Raising a lower bound with cutting planes, one fixed square at a time: 6 electrons in 5 orbitals of acrylic acid with its C2–C3 bond stretched to 2.10 Å

Acrylic acid (C₃H₄O₂, SMILES C=CC(=O)O, with its heavy atoms numbered from the left), with its C2–C3 bond stretched from 1.48 to 2.10 Å. It lies in the xy plane. Bond lengths in Å: C1–C2 1.32. We keep 6 electrons in 5 localized RHF/6-31G* orbitals, and freeze the other 32. Filled in the mean field: 1 = σ(C2–C3), 2 = p(O4), 3 = πz(C1–C2). Empty: 4 = πz*(C1–C2), 5 = σ*(C2–C3).

Let a_p and b_p remove an up and a down electron from orbital p, and E_pq = a_p†a_q + b_p†b_q. Then H = Σ h_pq E_pq + ½ Σ (pq|rs) (E_pq E_rs − δ_qr E_ps) is defined by these rounded integrals, with h_pq = h_qp and (pq|rs) = (qp|rs) = (rs|pq). Any others are set to zero. That can drop small repulsion integrals. With that and the rounding, this H is only a model of the active space. Energies are in millihartree.
h11 = −2298, h22 = −2130, h33 = −1816, h44 = −1532, h55 = −1885, h12 = 71, h15 = 7, h25 = −31, h34 = 179
(11|11) = 554, (11|22) = 284, (11|33) = 314, (11|44) = 323, (11|55) = 517, (22|22) = 715, (22|33) = 171, (22|44) = 170, (22|55) = 298, (33|33) = 457, (33|44) = 466, (33|55) = 348, (44|44) = 502, (44|55) = 363, (55|55) = 533
(12|12) = 8, (13|13) = 10, (14|14) = 12, (15|15) = 154, (25|25) = 29, (34|34) = 136, (35|35) = 11, (45|45) = 15
(11|15) = −40, (11|25) = 41, (11|34) = −77, (22|12) = −30, (22|15) = −60, (22|25) = −85, (22|34) = −15, (33|12) = 18, (33|15) = 84, (33|25) = 32, (33|34) = −6, (44|12) = 20, (44|15) = 93, (44|25) = 34, (44|34) = 3, (55|12) = 6, (55|15) = 5, (55|25) = 40, (55|34) = −90
(12|15) = 27, (12|25) = 5, (12|34) = −9, (13|14) = −10, (13|23) = 2, (13|24) = −2, (13|35) = 9, (13|45) = −11, (14|23) = −2, (14|24) = 3, (14|35) = −10, (14|45) = 13, (15|25) = 12, (15|34) = −36, (23|35) = 2, (23|45) = −2, (24|35) = −2, (24|45) = 3, (25|34) = −14, (35|45) = −12

E₀ is the lowest energy of this finite-basis H for 6 electrons with total spin 0. ⟨H⟩ is linear in the moments γ_pq = ⟨E_pq⟩ and Γ(pq|rs) = ⟨E_pq E_rs⟩ − δ_qr γ_ps, the spin-free one- and two-electron reduced density matrices (RDMs). As H is real, we can take the state to be real, with γ_pq = γ_qp and Γ(pq|rs) = Γ(rs|pq) = Γ(qp|sr). Minimizing ⟨H⟩ over all values of the moments that meet a chosen set of necessary conditions is a semidefinite program, and gives a lower bound (the variational 2-RDM method, or bootstrap).

Our operators are the excitations E_pq, the triplet excitations M_pq = √6 b_p†a_q, the singlet pairs S_pq = b_q a_p + b_p a_q, the triplet pairs T_pq = √6 a_q a_p, the hole pairs S† and T†, and c_p = √2 a_p and c†. The square roots only clear fractions. Averaging a state over all directions of its spin leaves γ and Γ unchanged, so we always do so, for trial states too. Then γ and Γ determine the averages of our operators' products, through ⟨a_p†a_q⟩ = γ_pq/2, ⟨a_p†b_r†b_s a_q⟩ = [2Γ(pq|rs) + Γ(ps|rq)]/6 and ⟨a_p†a_r†a_s a_q⟩ = [Γ(pq|rs) − Γ(ps|rq)]/6, and the same with a and b exchanged.

The N-representability conditions that we impose are:
- Sum rules, two for the number of electrons and one for the total spin: Σ γ_pp = 6, Σ_r Γ(pq|rr) = 5γ_pq and Σ_r Γ(pr|rq) = −γ_pq.
- The square O†O has ⟨O†O⟩ ≥ 0 for every real combination O of the operators in a chosen basis, so that their moment matrix ⟨A†B⟩ is positive semidefinite. It has a block for each type of operator, and the constant 1 counts as type E. Complete blocks give the P (S, T), Q (S†, T†) and G (E, M) conditions.

For a cubic operator O, the three-body terms cancel in the anticommutator {O†, O} = O†O + OO†, which we take as its square. So ⟨{O†, O}⟩ ≥ 0 is one more condition on the same moments (Erdahl). Cubic operators in the basis get blocks of their own, with entries ⟨{A†, B}⟩. The blocks Ec and Ma hold the products E_pq c_r (spin 1/2) and M_pq a_r (spin 3/2), and if complete they give the T2 condition. Sc and Ta hold S_pq c_r (spin 1/2) and T_pq a_r (spin 3/2), and give T1. Not all are independent, as S_pq c_r + S_qr c_p + S_rp c_q = 0.

This H is small enough to diagonalize, so we do that first. To make a trial state, we take the main kets of the exact lowest state, and optimize and round their amplitudes. This trial state, which we don't normalize, gives an upper bound. In its kets, pq creates the singlet pair a_p†b_q† + a_q†b_p†, and pp creates a_p†b_p†.
ψ = 500|11 22 33⟩ − 100|11 22 44⟩ − 80|22 33 55⟩ + 17|22 44 55⟩ + 13|12 33 55⟩ − 13|13 22 45⟩ − 10|11 33 55⟩ + 5|15 22 33⟩ − 4|11 22 55⟩ + 4|11 25 34⟩ + 3|11 22 34⟩ − 3|11 23 45⟩ − 3|12 44 55⟩ + 3|15 22 34⟩ − 3|22 33 44⟩ + 2|11 44 55⟩ − 2|22 34 55⟩ − |11 34 55⟩
Its energy is U ≈ −7778.919, and its correlation energy, counted from its first ket, is 57. The orbitals hold 1.95, 2.00, 1.92, 0.08 and 0.06 electrons, each rounded separately. By the gap we mean U minus the lower bound, and by a gain or loss a rise or fall of the lower bound. We also use E₀ to judge our progress and decide when to stop.

We start with every linear and quadratic operator in the basis. The bound is then −7780.764.

Instead of enlarging the basis, we now add cutting planes: single conditions ⟨{O†, O}⟩ ≥ 0, in which O has up to 5 terms with fixed coefficients. The most violated cut on a few operators is the lowest eigenvector of their moment matrix at the minimizer. We also try 1 − θ times that matrix plus θ times the trial state's, which favours an O that nearly annihilates ψ. The eigenvectors are scaled and rounded to integers.

If the square averages to −v at the minimizer and to s in ψ, then moving the minimizer a fraction v/(v + s) of the way to ψ satisfies the cut. So its gain has the ceiling gap × v/(v + s). At each step we search the cubic operators for small sets that give a violated cut, and shortlist up to ten by cheap estimates that use ψ. We make their cuts for θ = 0, 0.5, 0.8 and 0.95, and discard any that the minimizer satisfies. We try the rest by solving again, and keep the best. Those that we show or work through are picked afterwards: the winner, and a random sample that favours cuts from the same set. Choices are made before rounding, and ties or very near ties are broken arbitrarily. Gains, losses and computed bounds follow from the rounded gaps, so a very small gain or loss shows as zero. Moments, matrix entries, weights and other diagnostics are each rounded from unrounded values, so they can disagree in the last digits, or show as zero when small. Numbers are computed in floating point unless they are called proved. Proved bounds are rounded outwards, and the windows between them come from the printed numbers, as do percentages. By the minimizer we mean the optimal moments, taken near their analytic centre if they aren't unique.

The dual solution is a certificate: it writes ⟨H⟩ as the bound plus nonnegative terms, such as weighted squares. A term's slack is its value in ψ, so the slacks add up to the gap and show where the bound, or ψ, falls short. In a tight certificate, an operator's square can therefore have a large weight only if the operator nearly annihilates ψ. A certificate's split into squares isn't unique, so squares that we quote in different places can come from different splits.

Step 1. The gap is 1.845. We try 33 cuts, and show 8.
Slack in each block or other part of the certificate, leaving out any that rounds to zero: E 1.08, M 0.23, S 0.10, S† 0.16, T† 0.28.
Terms with most slack, taking at most one from each block: the square of E23 + 0.92 E45 − 0.83 E54 + 0.8 E13 + … with weight 10 has 0.73; the square of T15† + 0.16 T12† − 0.15 T25† + … with weight 61 has 0.22.
The minimizer has Γ(13|45) = 0.048 (0.040 in ψ; coefficient −22 in ⟨H⟩, counting every term with this moment) and Γ(13|13) = 0.015 (0.005 in ψ; coefficient 10 in ⟨H⟩). For A = E13c4, B = E14c3, C = E54c4 and D = E31c4,
⟨{A†, A}⟩ = 2γ11 − Γ(11|44) + 2Γ(13|31) + Γ(33|44) = 0.005
⟨{A†, B}⟩ = −γ11 − Γ(13|31) − Γ(14|41) + Γ(34|43) = 0.0014, ⟨{B†, B}⟩ = 2γ11 − Γ(11|33) + 2Γ(14|41) + Γ(33|44) = −0.002
⟨{A†, C}⟩ = Γ(13|45) = 0.048, ⟨{B†, C}⟩ = −Γ(13|45) − Γ(15|43) = −0.016, ⟨{C†, C}⟩ = γ55 + Γ(44|44) − Γ(44|55) = 0.124
⟨{A†, D}⟩ = 2Γ(13|13) = 0.030, ⟨{B†, D}⟩ = −Γ(13|13) = −0.015, ⟨{C†, D}⟩ = Γ(13|54) = 0.00, ⟨{D†, D}⟩ = 2γ33 + Γ(11|44) + 2Γ(13|31) − Γ(33|44) = 0.25
In ψ, these entries are 0.01357; −0.00406, 0.0025; 0.03977, −0.01343, 0.1259; 0.00924, −0.0046, 0.0015, 0.26.
θ | O | ⟨{O†, O}⟩ | in ψ | ceiling | gain
0 | 5A − 3B − 2C − D | −0.73 | 0.18 | 1.48 | 0.833
0.5 | 7A − 4B − 3C − D | −1.4 | 0.18 | 1.63 | 1.020
0.8 | 10A − 6B − 4C − D | −2.9 | 0.15 | 1.75 | 1.121
0.95 | 16A − 10B − 6C − D | −7.1 | 0.20 | 1.79 | 1.088
0.95 | 18 E54c3 − 6 E13c3 − E45c3 | −5.0 | 0.51 | 1.67 | 0.909
0.5 | 5 S13c4 + 2 S11c5 − S33c5 | −0.51 | 0.048 | 1.69 | 0.784
0.5 | 5 S13c4 − S33c5 | −0.34 | 0.037 | 1.66 | 0.781
0 | 3 S45c1 − 2 S14c5 + 2 S44c3 − S55c3 | −0.38 | 0.089 | 1.49 | 0.668
We keep the square of 10 E13c4 − 6 E14c3 − 4 E54c4 − E31c4. Since E14c3 puts an electron into the nearly full σ(C2–C3), and its adjoint puts an electron into the nearly full πz(C1–C2), both nearly annihilate ψ, and its square averages to only 0.0025 there.

Step 2. The gap is 0.724. We try 24 cuts, and show 6.
Terms with most slack: the square of E34 + 0.4 E44 + 0.37 E33 − 0.33 + … with weight 177 has 0.18; the square of E13c4 − 0.6 E14c3 − 0.4 E54c4 − 0.1 E31c4 with weight 52 has 0.08; the square of T25† + 0.81 T15† − 0.42 T34† + … with weight 13 has 0.044.
For A = S33c4 and B = S15c3,
⟨{A†, A}⟩ = 8 − 8γ33 − 4γ44 + 4Γ(33|33) + 4Γ(33|44) = −0.00327
⟨{A†, B}⟩ = −2Γ(13|54) − 2Γ(14|53) = −0.0072, ⟨{B†, B}⟩ = 4 − 2γ11 − 2γ33 − 2γ55 + Γ(11|33) + 2Γ(11|55) + 2Γ(15|51) + Γ(33|55) = 0.0123
In ψ, these entries are 0.000746; −0.00198, 0.0107.
θ | O | ⟨{O†, O}⟩ | in ψ | ceiling | gain
0 | 2A + B | −0.030 | 0.0058 | 0.61 | 0.040
0.5 | 3A + B | −0.060 | 0.0055 | 0.66 | 0.052
0.95 | 4A + B | −0.10 | 0.007 | 0.68 | 0.051
0 | 3 M43a4 + 2 M53a5 | −0.020 | 0.0055 | 0.57 | 0.033
0 | 7 M53a4 − 6 M44a5 + M43a5 | −0.45 | 0.16 | 0.53 | 0.023
0.5 | 4 S33c4 − S13c5 | −0.088 | 0.0050 | 0.69 | 0.050
We keep the square of 3 S33c4 + S15c3. Since S15c3 takes an electron from the nearly empty σ*(C2–C3), and its adjoint puts an electron into the nearly full σ(C2–C3), both nearly annihilate ψ, and its square averages to only 0.011 there.

Step 3. The gap is 0.672. We try 19 cuts, and show 5.
The minimizer has Γ(45|45) = 0.010 (0.005 in ψ; coefficient 15 in ⟨H⟩) and Γ(35|45) = 0.0011 (−0.0001 in ψ; coefficient −24 in ⟨H⟩). For A = M44a5, B = M53a4, C = M41a4 and D = M43a5,
⟨{A†, A}⟩ = 3γ44 − 3Γ(44|44) − Γ(44|55) − 2Γ(45|54) = 0.0007
⟨{A†, B}⟩ = 3Γ(35|45) = 0.0033, ⟨{B†, B}⟩ = 3γ55 + Γ(33|44) − 2Γ(33|55) − Γ(34|43) − Γ(35|53) − 2Γ(44|55) − Γ(45|54) = 0.00176
⟨{A†, C}⟩ = 2Γ(14|45) + Γ(15|44) = −0.0006, ⟨{B†, C}⟩ = −2Γ(13|54) − Γ(14|53) = −0.0038, ⟨{C†, C}⟩ = 3γ44 − Γ(11|44) − 2Γ(14|41) − 3Γ(44|44) = 0.0145
⟨{A†, D}⟩ = −3Γ(34|44) + Γ(34|55) − Γ(35|54) = 0.017, ⟨{B†, D}⟩ = −3Γ(45|45) = −0.031, ⟨{C†, D}⟩ = Γ(13|45) − Γ(15|43) = 0.0726, ⟨{D†, D}⟩ = 3γ44 − 2Γ(33|44) + Γ(33|55) − Γ(34|43) − Γ(35|53) − 2Γ(44|55) − Γ(45|54) = 0.385
In ψ, these entries are 0.0014; −0.0004, 0.00056; 0.00145, −0.0025, 0.0134; 0.0108, −0.0143, 0.066, 0.377.
θ | O | ⟨{O†, O}⟩ | in ψ | ceiling | gain
0 | 4A − 4B + 3C − D | −0.29 | 0.040 | 0.59 | 0.044
0.8 | 6B − 5A − 3C + D | −0.46 | 0.035 | 0.62 | 0.041
0.95 | 13B − 4A − 2C + D | −0.64 | 0.020 | 0.65 | 0.031
0.95 | 15 M43a4 − 7 M54a5 − 3 M33a4 + 2 M51a4 | −1.2 | 0.08 | 0.63 | 0.039
0 | 2 S14c5 + S24c5 | −0.012 | 0.0086 | 0.39 | 0.018
We keep the square of 4 M44a5 − 4 M53a4 + 3 M41a4 − M43a5.

Step 4. The gap is 0.628. We try 28 cuts, and show 8.
Slack by part: E 0.38, M 0.06, S 0.02, S† 0.04, T† 0.03, cuts 0.10.
The minimizer has Γ(14|41) = −0.081 (−0.078 in ψ; coefficient 12 in ⟨H⟩) and γ44 = 0.0824 (0.0808 in ψ). For A = S14c3, B = S24c3, C = S34c1 and D = S44c1,
⟨{A†, A}⟩ = 4 − 2γ11 − 2γ33 − 2γ44 + Γ(11|33) + 2Γ(11|44) + 2Γ(14|41) + Γ(33|44) = 0.00034
⟨{A†, B}⟩ = −2γ12 + Γ(12|33) + 2Γ(12|44) + 2Γ(14|42) = −0.00245, ⟨{B†, B}⟩ = 4 − 2γ22 − 2γ33 − 2γ44 + Γ(22|33) + 2Γ(22|44) + 2Γ(24|42) + Γ(33|44) = 0.0034
⟨{A†, C}⟩ = −2 + γ11 + γ33 + γ44 − Γ(11|44) + Γ(13|31) − Γ(14|41) − Γ(33|44) − Γ(34|43) = 0.0024, ⟨{B†, C}⟩ = γ12 − Γ(12|44) + Γ(13|32) − Γ(14|42) = 0.0033, ⟨{C†, C}⟩ = 4 − 2γ11 − 2γ33 − 2γ44 + Γ(11|33) + Γ(11|44) + 2Γ(33|44) + 2Γ(34|43) = 0.0095
⟨{A†, D}⟩ = 2γ34 + 2Γ(13|41) − 2Γ(34|44) = 0.009, ⟨{B†, D}⟩ = 2Γ(13|42) = 0.001, ⟨{C†, D}⟩ = −4γ34 + 2Γ(11|34) + 4Γ(34|44) = −0.021, ⟨{D†, D}⟩ = 8 − 4γ11 − 8γ44 + 4Γ(11|44) + 4Γ(44|44) = 0.51
In ψ, these entries are 0.00215; −0.001364, 0.00349; 0.00172, 0.00224, 0.0076; 0.00614, 0.0002, −0.0152, 0.495.
θ | O | ⟨{O†, O}⟩ | in ψ | ceiling | gain
0 | 18A + 12B − 8C − D | −1.3 | 0.20 | 0.54 | 0.024
0.5 | 21A + 14B − 10C − D | −1.9 | 0.17 | 0.58 | 0.025
0.8 | 25A + 18B − 12C − D | −2.9 | 0.16 | 0.60 | 0.026
0.95 | 29A + 21B − 15C − D | −3.9 | 0.16 | 0.60 | 0.026
0.5 | 4 M11a3 + 2 M21a3 + 2 M43a4 + M12a3 | −0.070 | 0.024 | 0.47 | 0.024
0.95 | 15 M43a4 − 7 M54a5 − 3 M33a4 + 2 M51a4 | −0.89 | 0.079 | 0.58 | 0.019
0.95 | 34 S14c3 + 25 S24c3 − 17 S34c1 − S44c1 − S45c3 | −5.2 | 0.21 | 0.60 | 0.025
0.8 | 17 S14c5 + 6 S24c5 + S55c3 | −0.60 | 0.12 | 0.52 | 0.014
We keep the square of 25 S14c3 + 18 S24c3 − 12 S34c1 − S44c1.

Step 5. The gap is 0.602. We try 25 cuts, and show 7.
The minimizer has γ44 = 0.0826 (0.0808 in ψ). For A = S44c3 and B = S15c4,
⟨{A†, A}⟩ = 8 − 4γ33 − 8γ44 + 4Γ(33|44) + 4Γ(44|44) = 0.0009
⟨{A†, B}⟩ = −2Γ(13|54) − 2Γ(14|53) = −0.00624, ⟨{B†, B}⟩ = 4 − 2γ11 − 2γ44 − 2γ55 + Γ(11|44) + 2Γ(11|55) + 2Γ(15|51) + Γ(44|55) = 0.0088
In ψ, these entries are 0.00075; −0.0020, 0.0069.
θ | O | ⟨{O†, O}⟩ | in ψ | ceiling | gain
0 | 2A + B | −0.013 | 0.0019 | 0.53 | 0.027
0.8 | 3A + B | −0.021 | 0.0017 | 0.56 | 0.021
0 | 18 E53c4 − 6 E51c5 − 3 E55c1 + 2 E13c3 + E45c3 | −0.84 | 0.24 | 0.47 | 0.035
0.95 | 10 E53c4 − 2 E51c5 + E13c3 − E55c1 | −0.20 | 0.038 | 0.51 | 0.020
0 | 8 M33a4 + 7 M54a5 + 2 M53a5 + M13a5 | −0.43 | 0.050 | 0.54 | 0.022
0.95 | 4 S11c5 + 3 S12c5 − S13c4 | −0.055 | 0.015 | 0.47 | 0.015
0.5 | 4 S11c5 + 3 S12c5 + 2 S34c1 | −0.081 | 0.023 | 0.47 | 0.041
We keep the square of 4 S11c5 + 3 S12c5 + 2 S34c1.

Step 6. The gap is 0.561. We try 23 cuts, and show 6.
The minimizer has γ44 = 0.0820 (0.0808 in ψ) and Γ(23|45) = 0.0128 (0.0110 in ψ; coefficient −4 in ⟨H⟩). For A = S45c3, B = S44c2, C = S44c1 and D = S33c2,
⟨{A†, A}⟩ = 4 − 2γ33 − 2γ44 − 2γ55 + Γ(33|44) + Γ(33|55) + 2Γ(44|55) + 2Γ(45|54) = 0.0134
⟨{A†, B}⟩ = 2Γ(23|45) = 0.02563, ⟨{B†, B}⟩ = 8 − 4γ22 − 8γ44 + 4Γ(22|44) + 4Γ(44|44) = 0.3167
⟨{A†, C}⟩ = 2Γ(13|45) = 0.0814, ⟨{B†, C}⟩ = −4γ12 + 4Γ(12|44) = 0.031, ⟨{C†, C}⟩ = 8 − 4γ11 − 8γ44 + 4Γ(11|44) + 4Γ(44|44) = 0.509
⟨{A†, D}⟩ = −2Γ(24|35) − 2Γ(25|34) = −0.0916, ⟨{B†, D}⟩ = 4Γ(34|34) = −1.544, ⟨{C†, D}⟩ = 0, ⟨{D†, D}⟩ = 8 − 4γ22 − 8γ33 + 4Γ(22|33) + 4Γ(33|33) = 7.65
In ψ, these entries are 0.01414; 0.02202, 0.3154; 0.07955, 0.0332, 0.495; −0.0761, −1.5345, 0, 7.653.
θ | O | ⟨{O†, O}⟩ | in ψ | ceiling | gain
0 | 24A − 11B − 3C − 2D | −1.1 | 0.27 | 0.45 | 0.016
0.5 | 34A − 12B − 5C − 2D | −2.1 | 0.41 | 0.47 | 0.017
0.8 | 21A − 6B − 3C − D | −0.74 | 0.10 | 0.49 | 0.018
0.5 | 18 E13c4 − 6 E54c4 + 4 E23c4 − 3 E54c3 − E31c4 | −0.33 | 0.24 | 0.32 | 0.015
0.95 | 30 M33a5 − 7 M32a4 − 5 M31a4 + M42a3 + M43a5 | −1.3 | 0.33 | 0.45 | 0.012
0.8 | 12 S45c1 − 5 S35c1 + 3 S45c2 − 2 S55c3 − S35c2 | −0.42 | 0.10 | 0.45 | 0.012
We keep the square of 21 S45c3 − 6 S44c2 − 3 S44c1 − S33c2.

Step 7. The gap is 0.543. We try 26 cuts, and show 7.
Terms with most slack: the square of E15 − 0.44 E34 + 0.38 E25 − 0.88 + … with weight 202 has 0.14; the square of E13c4 − 0.6 E14c3 − 0.4 E54c4 − 0.1 E31c4 with weight 39 has 0.06.
The minimizer has Γ(33|55) = 0.1089 (0.1062 in ψ) and Γ(13|54) = 0.0029 (0.0015 in ψ; coefficient −22 in ⟨H⟩). For A = M53a4 and B = M41a4,
⟨{A†, A}⟩ = 3γ55 + Γ(33|44) − 2Γ(33|55) − Γ(34|43) − Γ(35|53) − 2Γ(44|55) − Γ(45|54) = 0.00055
⟨{A†, B}⟩ = −2Γ(13|54) − Γ(14|53) = −0.0049, ⟨{B†, B}⟩ = 3γ44 − Γ(11|44) − 2Γ(14|41) − 3Γ(44|44) = 0.0148
In ψ, these entries are 0.000559; −0.002505, 0.0134.
θ | O | ⟨{O†, O}⟩ | in ψ | ceiling | gain
0 | 3A + B | −0.010 | 0.0034 | 0.41 | 0.009
0.5 | 4A + B | −0.016 | 0.0023 | 0.47 | 0.008
0.95 | 5A + B | −0.020 | 0.0023 | 0.49 | 0.006
0.5 | 15 M31a5 + 5 M32a5 + 5 M41a5 + M13a5 + M42a5 | −0.38 | 0.18 | 0.37 | 0.012
0.95 | 40 S55c1 + 30 S55c2 + 4 S11c2 − 2 S44c1 − S44c2 | −5.0 | 0.94 | 0.46 | 0.012
0.8 | 23 S55c1 + 16 S55c2 + 2 S11c2 − S44c1 | −1.2 | 0.24 | 0.45 | 0.007
0.8 | 22 S44c3 − 19 S33c4 + S11c4 − S55c3 | −1.6 | 0.08 | 0.52 | 0.030
We keep the square of 22 S44c3 − 19 S33c4 + S11c4 − S55c3.

Step 8. The gap is 0.513. We try 22 cuts, and show 4.
The minimizer has Γ(33|55) = 0.1086 (0.1062 in ψ). For A = M53a4 and B = M51a5,
⟨{A†, A}⟩ = 3γ55 + Γ(33|44) − 2Γ(33|55) − Γ(34|43) − Γ(35|53) − 2Γ(44|55) − Γ(45|54) = −0.00024
⟨{A†, B}⟩ = Γ(13|54) − Γ(14|53) = 0.0034, ⟨{B†, B}⟩ = 3γ55 − Γ(11|55) − 2Γ(15|51) − 3Γ(55|55) = 0.0093
In ψ, these entries are 0.00056; 0.002035, 0.0092.
θ | O | ⟨{O†, O}⟩ | in ψ | ceiling | gain
0 | 3A − B | −0.013 | 0.0020 | 0.44 | 0.008
0.8 | 4A − B | −0.022 | 0.0019 | 0.47 | 0.009
0.8 | 23 M53a4 + M43a5 | −0.52 | 0.014 | 0.50 | 0.007
0.8 | 17 S13c4 − 4 S34c2 − 3 S33c5 + 3 S34c5 | −0.47 | 0.071 | 0.45 | 0.027
We keep the square of 17 S13c4 − 4 S34c2 − 3 S33c5 + 3 S34c5.

Step 9. The gap is 0.486. We try 22 cuts, and show 7.
The minimizer has Γ(13|35) = −0.0184 (−0.0165 in ψ; coefficient 18 in ⟨H⟩) and Γ(35|53) = −0.0565 (−0.0542 in ψ; coefficient 11 in ⟨H⟩). For A = S13c4, B = S35c4 and C = S33c5,
⟨{A†, A}⟩ = 4 − 2γ11 − 2γ33 − 2γ44 + 2Γ(11|33) + Γ(11|44) + 2Γ(13|31) + Γ(33|44) = 0.0139
⟨{A†, B}⟩ = −2γ15 + 2Γ(13|35) + 2Γ(15|33) + Γ(15|44) = −0.0034, ⟨{B†, B}⟩ = 4 − 2γ33 − 2γ44 − 2γ55 + Γ(33|44) + 2Γ(33|55) + 2Γ(35|53) + Γ(44|55) = 0.0004
⟨{A†, C}⟩ = 2Γ(13|45) = 0.0837, ⟨{B†, C}⟩ = 2γ34 − 2Γ(33|34) + 2Γ(35|54) = −0.0093, ⟨{C†, C}⟩ = 8 − 8γ33 − 4γ55 + 4Γ(33|33) + 4Γ(33|55) = 0.514
In ψ, these entries are 0.0132; −0.001454, 0.0016; 0.07955, −0.00626, 0.503.
θ | O | ⟨{O†, O}⟩ | in ψ | ceiling | gain
0 | 7A + 7B − C | −0.16 | 0.060 | 0.35 | 0.008
0.5 | 7A + 6B − C | −0.14 | 0.047 | 0.36 | 0.008
0.8 | 7A + 4B − C | −0.086 | 0.030 | 0.36 | 0.007
0.95 | 13A + 6B − 2C | −0.24 | 0.087 | 0.36 | 0.006
0.8 | 12 M53a5 + 12 M54a5 + 7 M33a4 − 2 M51a4 − M52a4 | −0.85 | 0.20 | 0.39 | 0.009
0 | 5 S35c4 + 4 S13c4 − 3 S34c1 − 2 S34c2 − S33c5 | −0.13 | 0.029 | 0.40 | 0.012
0 | 8 S35c4 + 5 S55c1 − 3 S34c1 + S55c2 | −0.19 | 0.11 | 0.31 | 0.008
We keep the square of 5 S35c4 + 4 S13c4 − 3 S34c1 − 2 S34c2 − S33c5.

Step 10. The gap is 0.474. We try 19 cuts, and show 6.
The minimizer has Γ(11|12) = −0.0026 (−0.0022 in ψ; coefficient 0 in ⟨H⟩) and γ55 = 0.0579 (0.0575 in ψ). For A = S11c5, B = S12c5 and C = S33c5,
⟨{A†, A}⟩ = 8 − 8γ11 − 4γ55 + 4Γ(11|11) + 4Γ(11|55) = 0.00528
⟨{A†, B}⟩ = −4γ12 + 4Γ(11|12) + 2Γ(12|55) = −0.00709, ⟨{B†, B}⟩ = 4 − 2γ11 − 2γ22 − 2γ55 + 2Γ(11|22) + Γ(11|55) + 2Γ(12|21) + Γ(22|55) = 0.0090
⟨{A†, C}⟩ = 4Γ(13|13) = 0.023, ⟨{B†, C}⟩ = 4Γ(13|23) = 0.011, ⟨{C†, C}⟩ = 8 − 8γ33 − 4γ55 + 4Γ(33|33) + 4Γ(33|55) = 0.513
In ψ, these entries are 0.00611; −0.006486, 0.00952; 0.0185, 0.0016, 0.503.
θ | O | ⟨{O†, O}⟩ | in ψ | ceiling | gain
0 | 13A + 10B − C | −0.36 | 0.29 | 0.263 | 0.016
0.5 | 16A + 12B − C | −0.56 | 0.32 | 0.30 | 0.018
0.8 | 19A + 14B − C | −0.77 | 0.38 | 0.32 | 0.017
0.95 | 20A + 15B − C | −0.85 | 0.41 | 0.32 | 0.017
0 | 4 S11c5 + 3 S14c3 + 2 S12c5 − S15c2 | −0.058 | 0.014 | 0.38 | 0.009
0.95 | 2 S44c3 + S14c5 | −0.0048 | 0.0012 | 0.38 | 0.003
We keep the square of 16 S11c5 + 12 S12c5 − S33c5.

Step 11. The gap is 0.456. We try 30 cuts, and show 8.
The minimizer has Γ(35|53) = −0.0567 (−0.0542 in ψ; coefficient 11 in ⟨H⟩) and Γ(44|55) = 0.0066 (0.0085 in ψ). For A = S35c4, B = S14c3 and C = S44c1,
⟨{A†, A}⟩ = 4 − 2γ33 − 2γ44 − 2γ55 + Γ(33|44) + 2Γ(33|55) + 2Γ(35|53) + Γ(44|55) = −0.00004
⟨{A†, B}⟩ = γ15 − Γ(13|35) − Γ(14|45) − Γ(15|33) − Γ(15|44) = 0.0004, ⟨{B†, B}⟩ = 4 − 2γ11 − 2γ33 − 2γ44 + Γ(11|33) + 2Γ(11|44) + 2Γ(14|41) + Γ(33|44) = 0.0017
⟨{A†, C}⟩ = −2Γ(13|45) − 2Γ(15|43) = −0.0225, ⟨{B†, C}⟩ = 2γ34 + 2Γ(13|41) − 2Γ(34|44) = 0.011, ⟨{C†, C}⟩ = 8 − 4γ11 − 8γ44 + 4Γ(11|44) + 4Γ(44|44) = 0.51
In ψ, these entries are 0.0016103; 0, 0.00215; −0.02687, 0.00614, 0.4952.
θ | O | ⟨{O†, O}⟩ | in ψ | ceiling | gain
0 | 16A − 5B + C | −0.35 | 0.040 | 0.41 | 0.003
0.5 | 16A − 4B + C | −0.33 | 0.033 | 0.41 | 0.003
0.8 | 17A − 4B + C | −0.38 | 0.032 | 0.42 | 0.003
0.95 | 17A − 3B + C | −0.36 | 0.030 | 0.42 | 0.003
0.95 | 8 M33a4 + 4 M54a5 + M13a5 | −0.14 | 0.014 | 0.41 | 0.003
0.5 | 9 M51a5 − 5 M53a4 − 3 M31a3 + 3 M52a5 + M43a5 | −0.22 | 0.048 | 0.37 | 0.004
0.5 | 6 S45c1 − 5 S35c1 + 2 S45c2 − S35c2 − S55c3 | −0.10 | 0.058 | 0.289 | 0.006
0.8 | 10 S35c4 − 3 S45c3 + S44c1 | −0.16 | 0.013 | 0.42 | 0.003
We keep the square of 6 S45c1 − 5 S35c1 + 2 S45c2 − S35c2 − S55c3.

Steps 12 and 13, showing only what we keep:
step | gap | θ | O | ⟨{O†, O}⟩ | in ψ | ceiling | gain
12 | 0.450 | 0 | 11 M53a4 + 10 M33a5 + 5 M41a4 − 2 M31a4 − M32a4 | −0.38 | 0.12 | 0.34 | 0.006
13 | 0.444 | 0 | 5 S44c3 + 2 S15c4 | −0.016 | 0.0065 | 0.32 | 0.003

With 13 cuts, the bound is −7779.360 and the gap is 0.441. We stop here, because our limited search finds no candidate that gains much, though a wider one might. These are the cuts' weights in the final certificate, and what each is now worth:
step | gain when added | weight now | loss if removed now
1 | 1.121 | 0.024 | 0.001
2 | 0.052 | 0 | 0.000
3 | 0.044 | 0 | 0.000
4 | 0.026 | 0.053 | 0.141
5 | 0.041 | 0.23 | 0.002
6 | 0.018 | 0.050 | 0.010
7 | 0.030 | 0.045 | 0.050
8 | 0.027 | 0.19 | 0.060
9 | 0.012 | 0.13 | 0.006
10 | 0.018 | 0.075 | 0.030
11 | 0.006 | 0.12 | 0.008
12 | 0.006 | 0.020 | 0.006
13 | 0.003 | 0.27 | 0.003
Putting the cuts' terms into the basis instead (35 more operators), so that the solver can choose the coefficients, leaves a gap of 0.350.

For comparison, we can always take the most violated cut that we find, with θ = 0. To offset the factors √6, we divide the violations in blocks Ma and Ta by 1.5 before comparing them. That gives these cuts and gaps: 3 S13c4 + 2 S11c5 − 2 S14c3 − S33c5 → 1.068; 5 S45c3 − 4 S35c4 − S44c1 → 0.960; 12 S55c1 + 8 S55c2 + 7 S34c5 + S11c2 → 0.870; 10 S33c4 − 4 S15c3 − S11c4 − S12c4 → 0.763; 5 S13c4 − 4 S14c3 − S33c5 → 0.627; 10 S44c3 − S55c3 → 0.611; 16 S34c1 − 16 S55c1 − 3 S55c2 + 2 S33c5 + 2 S44c1 → 0.599; 16 S44c3 − 13 S35c1 + 6 S15c3 − 3 S35c2 − S55c3 → 0.585; 31 S15c4 + 29 S33c4 − 20 S14c5 + 3 S55c3 + S55c4 → 0.578; 2 S35c4 + S11c5 + S12c5 − S34c5 → 0.565. After as many cuts, the search above had 0.456.

Completing every cubic block would leave a gap of 0.063.

The sum-of-squares certificate for the conditions that we chose, rounded to rational numbers and verified in exact arithmetic, proves E₀ ≥ −7779.361.

With the trial state, we have proved −7779.361 ≤ E₀ ≤ −7778.919, a window of 0.442, or 0.78% of ψ's correlation energy. Our earlier diagonalization gave E₀ ≈ −7778.951, so the lower bound is off by 0.410 and the upper by 0.032.